A strict-correlation bound on the ground state of five electrons hopping on 5 sites of a triangular lattice

A finite lattice model has five spin-½ electrons, at most two per site. Along two unit vectors at 60°, the sites are A (0,0), B (1,0), C (2,0), D (1,1), E (1,2):

  A B C
     D
      E

The gate-screened pair energy 120(1/r − 1/√(r² + 16)) is rounded to w = 91, 42, 33, 20 at squared distances r² = 1, 3, 4, 7. A pair on one site has w = 140. An attraction −w to each of B and C (−140 on the site itself) gives the rounded site energies v = A −124, B −231, C −231, D −182, E −75. With n_i counting the particles on site i, the Hamiltonian is Ĥ = T + Σ v_i n_i + W, where W is the total repulsion and T hops with amplitude −t = −10 along the bonds AB, BC, BD, CD, DE. E₀ is its lowest eigenvalue.

Bounds are rounded outwards (lower ones down, upper ones up). Gaps come from the printed numbers.

The pair energies are
    A   B   C   D   E
A 140  91  33  42  20
B     140  91  91  33
C         140  91  42
D             140  91
E                 140

Upper bounds. Without hopping, the best configuration (list of occupied sites) is ABCCE, with repulsion 91 + 33 + 33 + 20 + 91 + 91 + 33 + 140 + 42 + 42 = 616 and site energy −892, so E₀ ≤ −276. A trial vector from diagonalizing 100 states of least |S_z| gives E₀ ≤ −292.29, with ⟨n⟩ = A 1.11, B 0.91, C 1.91, D 0.09, E 0.98. Gaps are relative to the 16.29 that hopping gains.

Lower bounds. For any potential u, Ĥ = (T + Σ (v_i + u_i) n_i) + (W − Σ u_i n_i). The first part describes free fermions, and is at least the sum of its lowest filled levels, which are rounded down here. The second is classical, and is at least its minimum over the 51 configurations.
1. Take u = 0. The filled levels sum to −2·244.65 − 2·221.51 − 179.74 = −1112.06. The classical minimum is 510, at AACEE. So E₀ ≥ −602.06 (gap 1902%).
2. Take u = −v, which leaves bare hopping. The filled levels sum to −2·23.03 − 2·6.19 + 0.00 = −58.44. The classical minimum is 616 − 892 = −276, at ABCCE. So E₀ ≥ −334.44 (gap 259%).
3. Take the mean field of the trial occupations, Σ_{j≠i} w_ij ⟨n_j⟩ + 70⟨n_i⟩, rounded and shifted: u = (38, 170, 93, 190, 0). The filled levels sum to −2·140.18 − 2·89.37 − 76.21 = −535.31. The classical minimum is 803 − 681 = 122, at ABCDD. So E₀ ≥ −413.31 (gap 743%).
4. Maximize over u, which is Kohn–Sham theory with the strictly correlated functional, and round: u = (53, 158, 136, 145, 0). The filled levels sum to −2·102.18 − 2·79.27 − 77.07 = −439.97. The classical minimum is 616 − 483 = 133, at ABCCE (tied with ABCDE). So E₀ ≥ −306.97 (gap 90%).

Before u is rounded, mixtures of the free ground states and of the classical minima share one density, A 1.00, B 1.00, C 1.86, D 0.14, E 1.00 (uncertified). The determinant of the filled levels is itself a trial state, with energy at most −273.5, which is worse than not hopping at all. The gap of 14.68 has two sources: the trial vector lies 7.39 above step 4's sum of levels and 7.29 above its classical minimum. Eight of the vector's likeliest configurations are
configuration | repulsion W | Σu | W − Σu above its minimum | probability
ABCCE | 616 | 483 | 0 | 0.734
AACCE | 536 | 378 | 25 | 0.121
ABCDE | 625 | 492 | 0 | 0.043
ABBCE | 665 | 505 | 27 | 0.032
BBCCE | 794 | 588 | 73 | 0.022
ABCCD | 794 | 628 | 33 | 0.014
ACCDE | 625 | 470 | 22 | 0.012
AACDE | 554 | 387 | 34 | 0.0064

Changing the hopping, with u optimized anew and each gap relative to that hopping's gain:
t | E₀ ≥, with u = 0 | E₀ ≥, best u | E₀ ≤ | gap
2 | −596.3 | −280.53 | −276.74 | 512%
5 | −597.7 | −289.10 | −280.50 | 191%
10 | −602.1 | −306.97 | −292.29 | 90%
20 | −617.5 | −350.42 | −328.06 | 43%
50 | −704.4 | −510.65 | −470.66 | 21%
200 | −1487.5 | −1371.63 | −1315.31 | 5.4%